Finite-size gap criteria for a 5-state chain with a matrix-product ground state

On an infinite chain with the states |0⟩, |1⟩, |2⟩, |3⟩, |4⟩, Ω has amplitudes ⋯A(s₁)A(s₂)⋯, where
A(0) = [[0,1,0], [0,0,−1], [1,0,0]]
A(1) = [[0,1,0], [0,0,−2], [−2,0,0]]
A(2) = [[1,0,0], [0,1,0], [0,0,−1]]
A(3) = [[0,1,0], [0,0,1], [−1,0,0]]
A(4) = [[0,0,1], [1,0,0], [0,−2,0]]
In H = Σhᵢ, each h projects 2 adjacent sites on the kernel of their density matrix in Ω. Bound the bulk gap Δ.

All bounds are rounded outwards (lower ones down, upper ones up). The percentage width comes from the printed bounds.

The entries of A(s₁)A(s₂) give the 2-site states that occur in Ω:
(1,1): |04⟩ + |14⟩ + |22⟩ + |34⟩ + |40⟩ − 2|41⟩ − |43⟩
(1,2): |02⟩ + |12⟩ + |20⟩ + |21⟩ + |23⟩ + |32⟩ − 2|44⟩
(1,3): −|00⟩ − 2|01⟩ + |03⟩ − |10⟩ − 2|11⟩ + |13⟩ + |24⟩ − |30⟩ − 2|31⟩ + |33⟩ − |42⟩
(2,1): −|00⟩ + 2|01⟩ + |03⟩ − 2|10⟩ + 4|11⟩ + 2|13⟩ + |24⟩ + |30⟩ − 2|31⟩ − |33⟩ + |42⟩
(2,2): 2|04⟩ + 4|14⟩ + |22⟩ − 2|34⟩ + |40⟩ + |41⟩ + |43⟩
(2,3): |02⟩ + 2|12⟩ − |20⟩ − 2|21⟩ + |23⟩ − |32⟩ + |44⟩
(3,1): |02⟩ − 2|12⟩ − |20⟩ + 2|21⟩ + |23⟩ − |32⟩ − 2|44⟩
(3,2): |00⟩ + |01⟩ + |03⟩ − 2|10⟩ − 2|11⟩ − 2|13⟩ + 2|24⟩ − |30⟩ − |31⟩ − |33⟩ − 2|42⟩
(3,3): |04⟩ − 2|14⟩ + |22⟩ − |34⟩ + 2|40⟩ + 4|41⟩ − 2|43⟩
They span 9 of 25 dimensions. Products of length 2 span all 3×3 matrices and 3 sites have exactly 9 zero-energy states. So on any longer stretch those differ only by their end indices, and Ω is the infinite chain's only one. The range of h is the orthogonal complement, spanned by these vectors:
|00⟩ − |24⟩ − |31⟩; |00⟩ − |01⟩ + |11⟩ − |42⟩; |00⟩ + |03⟩ + |30⟩ + |33⟩; |03⟩ − |24⟩ + |30⟩ − |42⟩; |00⟩ − |01⟩ + |03⟩ − |33⟩ + |42⟩; |01⟩ + |03⟩ − |24⟩ − |30⟩ + |33⟩; |03⟩ + |10⟩ − |13⟩ − |31⟩ + |42⟩; |03⟩ − |10⟩ − |13⟩ − |24⟩ + |33⟩ + |42⟩
|02⟩ − |23⟩; |20⟩ − |32⟩; |02⟩ − |12⟩ + |20⟩ − |21⟩; 4|02⟩ + 2|20⟩ + 6|21⟩ + 3|23⟩ + |32⟩ + 8|44⟩
|04⟩ + |22⟩ + 2|34⟩ − |40⟩ + |41⟩ + |43⟩; 2|04⟩ − 2|22⟩ − |40⟩ − |43⟩; |14⟩ − 2|22⟩ + 2|34⟩ + |40⟩ + |41⟩; 2|04⟩ − |14⟩ − |22⟩ + |34⟩ + |40⟩ + 2|43⟩

H² is H plus anticommutators, and only those of overlapping terms can be negative. Projectors obey {h₁,h₂} ≥ −c(h₁ + h₂), where c² is the largest eigenvalue x < 1 of h₁h₂. Its distinct blocks with such an x above 0:
On the 47 states connected to |000⟩ h₁ and h₂ have ranks 32 and 32; x = 0.581
On the 39 states connected to |002⟩ h₁ and h₂ have ranks 24 and 24; x = 0.727
On the 39 states connected to |004⟩ h₁ and h₂ have ranks 24 and 24; x = 0.757
So c ≤ 0.871: H² ≥ (1 − 2c)H has coefficient −0.742 and fails.

Finite-size criteria. Let εₘ be the least nonzero level of m consecutive terms. Here ε₃ ≥ 0.1316, so for weights wⱼ the translates of (Σwⱼhⱼ)² sum to at least ε₃(Σwⱼ)²H/3, by Cauchy–Schwarz. That sum counts the products of terms n apart with weight qₙ = Σwⱼwⱼ₊ₙ. Compared with q₁H², it lacks only products of commuting terms, which are ≥ 0, and h² = h bounds its excess.
Knabe's flat weights: w = (1, 1, 1), q = (3, 2, 1), so 2H² + H ≥ (3²/3)·0.1316H, which is empty unless ε₃ > 1/3.
Gosset and Mozgunov's j(m + 1 − j): w = (3, 4, 3), q = (34, 24, 9), so 24H² + 10H ≥ (10²/3)·0.1316H, which is empty unless ε₃ > 3/10.

The transfer map E(X) = ΣA(s)XA(s)ᵀ is [[1,3,1], [1,1,6], [6,4,1]] on X₁₁,X₂₂,X₃₃ and [[1,−2,1], [−2,−1,2], [−2,−2,−1]] on X₁₂,X₂₃,X₃₁ (likewise transposed). From (x − 8)(x² + 5x + 10)(x³ + x² + x − 19)² = 0 its top eigenvalue is λ = 8, with left eigenvector L = diag(1, 1, 1) and right R = diag(25, 43, 46). The next in modulus is 3.16e^(±0.79πi), so the correlation length is 1.08.

One site has density matrix [[114,85,0,−28,0], [85,327,0,1,0], [0,0,114,0,0], [−28,1,0,114,0], [0,0,0,0,243]]/912. A single mode Σₓe^(ikx)(Oₓ − ⟨O⟩)Ω is orthogonal to Ω, so Δ is at most its energy f/S, where f and S are the Fourier sums over all x of ⟨O₀†HOₓ⟩ and of the connected Cₓ = ⟨O₀†Oₓ⟩. Cₓ and S come from unrounded values. The 9 best distinct bounds from the |s⟩⟨t|, with k the best multiple of π/2 or π/3 for each O:
O | ⟨O⟩ | C₀, C₁, C₂ | f | k | S | Δ ≤
|1⟩⟨0| | 85/912 | 0.116, −0.0216, −0.000994 | 0.10703 + 0.0018477 cos k | 2π/3 | 0.14798 | 0.718
|1⟩⟨2| | 0 | 1/8, −241/7296, −25/19456 | 0.1014 − 0.03553 cos k | 2π/3 | 0.1701 | 0.701
|1⟩⟨3| | 1/912 | 0.125, −0.0145, 0.0000845 | 0.1070 − 0.0002513 cos k | π | 0.1458 | 0.736
|1⟩⟨4| | 0 | 81/304, −41/1216, −165/9728 | 0.2375 − 0.05039 cos k | 2π/3 | 0.3292 | 0.798
|4⟩⟨0| | 0 | 1/8, 203/7296, 0.00224 | 0.122 + 0.0313 cos k | 0 | 0.187 | 0.820
|4⟩⟨1| | 0 | 109/304, −41/1216, −165/9728 | 0.3479 − 0.02657 cos k | 2π/3 | 0.4213 | 0.858
|4⟩⟨2| | 0 | 1/8, −193/7296, 69/19456 | 0.112 − 0.0258 cos k | π | 0.181 | 0.762
|4⟩⟨3| | 0 | 1/8, −1/384, −0.00300 | 0.1220 − 0.003534 cos k | 2π/3 | 0.1393 | 0.889
|4⟩⟨4| | 81/304 | 0.195, −0.0274, 0.0190 | 0.1938 − 0.04804 cos k | π | 0.3057 | 0.792
Optimizing a plane wave of one tensor B that replaces the A's on 1, 2, 3 sites (36, 180, 900 parameters, 7 s) gives Δ ≤ 0.156, 0.137, 0.135 at k = 7π/8.

The lower bounds from each length follow, but no length makes a finite-size criterion positive. A semidefinite program also finds a γ for which H² − γH splits into positive m-term pieces and positive distant products, so Δ ≥ γ.
m | largest matrix | εₘ ≥ | unknowns in the program | γ | seconds
2 | 47 | 0.1297 | 56 | fails (≈ −0.44) | 0.06
3 | 219 | 0.1316 | 2322 | 0.0707 | 6

So 0.0707 ≤ Δ ≤ 0.135, a width of 48% of the upper bound.